Klein–Gordon levels of a spinless particle in the Yukawa potential, from both sides

In the continuum in three dimensions (ħ = c = 1, unit mass), (E − V)²ψ = (1 − ∇²)ψ with V = −1.2e^(−0.005r)/r. The less singular solution is taken at r = 0. Bound the lowest positive E for ℓ = 1, ℓ = 2 and ℓ = 3. Errors are relative to the binding energy 1 − E.

Bounds are rounded outwards (lower ones down, upper ones up). Errors come from the printed numbers.

In each sector, and for any φ(r), completing a square gives 1 − ∇² ≥ M = 1 + φ′ + (2ℓ + 2)φ/r − φ². A solution needs (E − V)² ≥ M somewhere, and V ≤ 0, so E ≥ inf L with L = V + √M. From above, a trial energy E < 1 is at or above the level once ⟨(E − V)²⟩ ≥ 1 + ⟨p²⟩ in some state, so any reduced radial function u gives E ≤ ⟨V⟩ + √(1 + ⟨p²⟩ − ⟨V²⟩ + ⟨V⟩²). From a simple start, and with coefficients from convex optimization, each step adds the term that does best and can be rounded and proved in interval arithmetic, with near ties going to the shorter formula. A few of the others, picked by rank, are compared with it, using unrounded and uncertified optima. The tables give L at a few radii, the lower bound's error, and the time to round and prove it. Errors are measured from the middle of a validated node count's interval.

Take ℓ = 1. As V ≥ −1.2/r, N = ½ + √(2.25 − 1.44) ≈ 1.40000 gives E ≥ N/√(N² + 1.44) ≥ 0.7592 (2.6%).
1. With φ = 0.61/r + 0.645, M = 1.4579/r² + 1.7931/r + 0.583975 and L ≥ 0.7639, tightest at r ≈ 1.4.
2. Adding r/(10 + r) removes 84% of the error. That gain would be 96% as large with e^(−0.1r) and 54% with e^(−r). With φ = 0.6/r + 0.652 − 0.008r/(10 + r), M = 1.44/r² + 1.8256/r + 0.574896 − 0.0304/(10 + r) + 0.010432r/(10 + r) + 0.008r/(10 + r)² − 0.000064r²/(10 + r)² and L ≥ 0.76501, tightest at r ≈ 2.0 and ∞.
3. Adding r/(100 + r²) removes 96% of the error. That gain would be about as large with r e^(−0.1r) and 53% with 1/√r. With φ = 0.6/r + 0.6509 − 0.0072r/(10 + r) + 0.0532r/(100 + r²), φ′ + 4φ/r = 1.8/r² + 2.6036/r − 0.0144(25 + 2r)/(10 + r)² + 0.0532(500 + 3r²)/(100 + r²)² and L ≥ 0.7652097, tightest at r ≈ 1.4 and 4.7.
A node count gives 0.76521790 < E < 0.76521791.
step | L(0.4) | L(1.2) | L(2.3) | L(4.1) | L(7) | error | time
1 | 0.7714 | 0.7640 | 0.7645 | 0.7659 | 0.7671 | 0.56% | 50 ms
2 | 0.76583 | 0.76516 | 0.76503 | 0.76533 | 0.76601 | 0.089% | 0.1 s
3 | 0.7652660 | 0.7652105 | 0.7652164 | 0.7652122 | 0.7652574 | 0.0035% | 0.2 s
u = r² e^(−0.89r) has ⟨p²⟩ = 0.7921, ⟨V⟩ ≈ −0.52804 and ⟨V²⟩ ≈ 0.37387, so the root is about 1.30271 and E ≤ 0.7747 (4.0%). u = r^1.4 e^(−0.651r) has ⟨p²⟩ ≈ 0.9081450000, ⟨V⟩ ≈ −0.5520435113 and ⟨V²⟩ ≈ 0.4777193059, so the root is about 1.3172614518 and E ≤ 0.765217941 (0.000015%). The Schrödinger level, near 0.8259 with its rest mass, is too high by about 26%.

Take ℓ = 2. As V ≥ −1.2/r, N = ½ + √(6.25 − 1.44) ≈ 2.69317 gives E ≥ N/√(N² + 1.44) ≥ 0.9134 (7.3%).
1. With φ = 0.38/r + 0.395, M = 1.7556/r² + 2.0698/r + 0.843975 and L ≥ 0.91836, tightest at r ≈ 5.3.
2. Adding r e^(−0.1r) removes 92% of the error. That gain would be 98% as large with r/(100 + r²). With φ = 0.332/r + 0.3936 + 0.00278r e^(−0.1r), M = 1.549776/r² + 2.1002496/r + 0.84507904 + 0.01761408e^(−0.1r) − 0.002466416r e^(−0.1r) − 0.0000077284r²e^(−0.2r) and L ≥ 0.919243, tightest at r ≈ 9.4.
3. Adding r e^(−0.5r) removes 51% of the error. That gain would be 87% as large with r/√(25 + r²). With φ = 0.318/r + 0.3936 + 0.003r e^(−0.1r) + 0.00436r e^(−0.5r), φ′ + 6φ/r = 1.59/r² + 2.3616/r + 0.0003(70 − r)e^(−0.1r) + 0.00218(14 − r)e^(−0.5r) and L ≥ 0.91928, tightest at r ≈ 2.6, 8.1 and ∞.
A node count gives 0.919316107 < E < 0.919316108.
step | L(2) | L(4.5) | L(7.2) | L(11) | L(20) | error | time
1 | 0.92839 | 0.91851 | 0.91872 | 0.91981 | 0.92134 | 1.2% | 50 ms
2 | 0.920239 | 0.919276 | 0.919278 | 0.919267 | 0.920193 | 0.091% | 0.1 s
3 | 0.919317 | 0.919292 | 0.919283 | 0.919324 | 0.920222 | 0.045% | 0.3 s
u = r³ e^(−0.45r) has ⟨p²⟩ = 81/400 = 0.2025, ⟨V⟩ ≈ −0.174115 and ⟨V²⟩ ≈ 0.036790, so the root is about 1.093630 and E ≤ 0.91952 (0.25%). u = r^2.7 e^(−0.408r) has ⟨p²⟩ ≈ 0.205978182, ⟨V⟩ ≈ −0.175449225 and ⟨V²⟩ ≈ 0.038249069, so the root is about 1.094765520 and E ≤ 0.91931630 (0.00024%).

Take ℓ = 3. As V ≥ −1.2/r, N = ½ + √(12.25 − 1.44) ≈ 3.78786 gives E ≥ N/√(N² + 1.44) ≥ 0.9533 (14%).
1. With φ = 0.4/r + 0.285, M = 2.64/r² + 2.052/r + 0.918775 and L ≥ 0.95839, tightest at r ≈ 10.
2. Adding r e^(−0.05r) removes 95% of the error. That gain would be 99% as large with r/(400 + r²). With φ = 0.284/r + 0.283 + 0.001914r e^(−0.05r), M = 1.907344/r² + 2.103256/r + 0.919911 + 0.016138848e^(−0.05r) − 0.001179024r e^(−0.05r) − 0.000003663396r²e^(−0.1r) and L ≥ 0.959062, tightest at r ≈ 8.2 and 18.
3. Adding r/√(100 + r²) removes 48% of the error. That gain would be 95% as large with e^(−0.5r). With φ = 0.213/r + 0.3026 + 0.0021r e^(−0.05r) − 0.01973r/√(100 + r²), φ′ + 8φ/r = 1.491/r² + 2.4208/r + 0.000105(180 − r)e^(−0.05r) − 0.07892(225 + 2r²)/(100 + r²)^(3/2) and L ≥ 0.95908, tightest at r ≈ 8.1 and 17.
A node count gives 0.959099564 < E < 0.959099565.
step | L(5) | L(9.2) | L(14) | L(19) | L(30) | error | time
1 | 0.96375 | 0.95848 | 0.95874 | 0.95947 | 0.96061 | 1.7% | 40 ms
2 | 0.959566 | 0.959070 | 0.959078 | 0.959066 | 0.959394 | 0.092% | 0.1 s
3 | 0.959183 | 0.959084 | 0.959086 | 0.959089 | 0.959434 | 0.048% | 0.3 s
u = r⁴ e^(−0.32r) has ⟨p²⟩ = 64/625 = 0.1024, ⟨V⟩ ≈ −0.0902056 and ⟨V²⟩ ≈ 0.0094493, so the root is about 1.0493273 and E ≤ 0.959122 (0.055%). u = r^3.79 e^(−0.301r) has ⟨p²⟩ ≈ 0.100961649, ⟨V⟩ ≈ −0.089511669 and ⟨V²⟩ ≈ 0.009388170, so the root is about 1.048611376 and E ≤ 0.95909971 (0.00036%).

Without the node counts, the best bounds above put the steps from one of these levels to the next between 0.154062 and 0.154107, and between 0.039763 and 0.039820.